Sharing out the kinetic energy in H₉⁸⁺ as a piece of the honeycomb lattice

Nuclei 1–9, each of charge 1, are fixed in the xy plane at (0,2), (2,2), (3,1), (3,3), (5,1), (5,3), (6,0), (6,2) and (6,4), with x in units of 0.25 and y in units of 0.25√3. An electron in ℝ³, at distances r₁, …, r₉ from them, has H = −½Δ − 1/r₁ − … − 1/r₉ in atomic units. How well do fragments of fewer than 9 nuclei bound its ground energy E from below?

Bounds are rounded outwards (lower ones down, upper ones up). Gaps, and the percentages of them closed, come from the printed bounds.

The point group D₃h makes the sites within {1,7,9}, {2,5,6} and {3,4,8} equivalent. The distances are
site | to 1,7,9 | to 2,5,6 | to 3,4,8
1 | 1.73 (×2) | 0.5, 1.32 (×2) | 0.866 (×2), 1.5
2 | 0.5, 1.32 (×2) | 0.866 (×2) | 0.5 (×2), 1
3 | 0.866 (×2), 1.5 | 0.5 (×2), 1 | 0.866 (×2)

If H is an average of Hamiltonians with charges on fewer sites, E is at least the average of their ground energies, since H's ground state is a trial state for each of these fragments. If each fragment's weight is shared among its images under D₃h, it's enough to match the total charges 3 on {1,7,9}, 3 on {2,5,6} and 3 on {3,4,8}. Single atoms do best with charge 9 each and the weights 1/3, 1/3 and 1/3, which gives E ≥ −40.5. For more sites, a search with linear programs picks weights, and charges in steps of 0.5. Beyond pairs it skips some sets of sites, favouring the most spread out. Pairs are certified in spheroidal coordinates, larger fragments by Birman–Schwinger.

With nearest-neighbour pairs:
−½Δ − 6/r₁ − 3/r₂ (sites 0.5 apart) ≥ −24.26, weight 1/2
−½Δ − 3/r₂ − 6/r₃ (sites 0.5 apart) ≥ −24.26, weight 1/2
The charges add up: (1/2)(6) = 3 on {1,7,9}; (1/2)(3) + (1/2)(3) = 3 on {2,5,6}; (1/2)(6) = 3 on {3,4,8}. So E ≥ −(1/2)(24.26) − (1/2)(24.26) ≥ −24.26.

With all pairs:
−½Δ − 4.5/r₁ − 4.5/r₅ (sites 1.32 apart) ≥ −13.78, weight 1/3
−½Δ − 4.5/r₁ − 4.5/r₈ (sites 1.5 apart) ≥ −13.27, weight 1/3
−½Δ − 4.5/r₂ − 4.5/r₈ (sites 1 apart) ≥ −15.32, weight 1/3
The charges add up: (1/3)(4.5) + (1/3)(4.5) = 3 on {1,7,9}; (1/3)(4.5) + (1/3)(4.5) = 3 on {2,5,6}; (1/3)(4.5) + (1/3)(4.5) = 3 on {3,4,8}. So E ≥ −(1/3)(13.78) − (1/3)(13.27) − (1/3)(15.32) ≥ −14.13.

With triples:
−½Δ − 3.5/r₁ − 3/r₅ − 3/r₆ (sites 1.32, 1.32, 0.866 apart) ≥ −11.75, weight 6/17
−½Δ − 3/r₁ − 3/r₅ − 3/r₉ (sites 1.32, 1.73, 1.32 apart) ≥ −9.52, weight 5/17
−½Δ − 2.5/r₃ − 2.5/r₄ − 2.5/r₈ (sites 0.866, 0.866, 0.866 apart) ≥ −10.22, weight 2/17
−½Δ − 3/r₃ − 3/r₄ − 3/r₈ ≥ −13.10, weight 4/17
The charges add up: (6/17)(3.5) + (5/17)(6) = 3 on {1,7,9}; (6/17)(6) + (5/17)(3) = 3 on {2,5,6}; (2/17)(7.5) + (4/17)(9) = 3 on {3,4,8}. So E ≥ −(6/17)(11.75) − (5/17)(9.52) − (2/17)(10.22) − (4/17)(13.10) ≥ −11.24.

With quadruples:
−½Δ − 2/r₁ − 1.5/r₂ − 2.5/r₅ − 2.5/r₆ (sites 0.5, 1.32, 1.32, 0.866, 0.866, 0.866 apart) ≥ −10.56, weight 4/13
−½Δ − 2/r₁ − 2/r₃ − 2/r₄ − 2.5/r₈ (sites 0.866, 0.866, 1.5, 0.866, 0.866, 0.866 apart) ≥ −10.53, weight 14/39
−½Δ − 2.5/r₁ − 2/r₃ − 3/r₆ − 2.5/r₇ (sites 0.866, 1.32, 1.73, 1, 0.866, 1.32 apart) ≥ −11.32, weight 1/3
The charges add up: (4/13)(2) + (14/39)(2) + (1/3)(5) = 3 on {1,7,9}; (4/13)(6.5) + (1/3)(3) = 3 on {2,5,6}; (14/39)(6.5) + (1/3)(2) = 3 on {3,4,8}. So E ≥ −(4/13)(10.56) − (14/39)(10.53) − (1/3)(11.32) ≥ −10.81.

All 9 nuclei together, with 15 Sturmian shells each, give −10.4049 ≤ E ≤ −10.4025 in 1.5 s. Gaps are measured from −10.4025.
fragments | site sets tried | lower | gap/(−E) | previous gap closed | added time
atoms | 3 | −40.5 | 289% | – | –
nearest-neighbour pairs | 2 | −24.26 | 133% | 54% | 0.3 s
all pairs | 9 | −14.13 | 36% | 73% | 0.5 s
triples | 11 | −11.24 | 8.1% | 78% | 8.0 s
quadruples | 10 | −10.81 | 3.9% | 51% | 28 s

By weight, the chosen pairs are 1.27 apart, against 0.986 over all 36 pairs. Searching again without one pair and its equivalents takes −14.13 to −14.48 for {1,8}, −14.29 for {1,5} and −14.29 for {2,8}. The pair bound lets each fragment choose its own state, with these uncertified moments:
state | ⟨−½Δ⟩ | ⟨1/r⟩ at 1,7,9 | ⟨1/r⟩ at 2,5,6 | ⟨1/r⟩ at 3,4,8
{1,5}, charges 4.5, 4.5 | 9.27 | 2.56 | 2.56 | –
{1,8}, charges 4.5, 4.5 | 9.55 | 2.53 | – | 2.53
{2,8}, charges 4.5, 4.5 | 8.84 | – | 2.68 | 2.68
all 9 | 2.9 | 1.03 | 1.70 | 1.69
On average they pay 9.22 of kinetic energy for 23.4 of attraction, where the real state pays 2.9 for 13.3.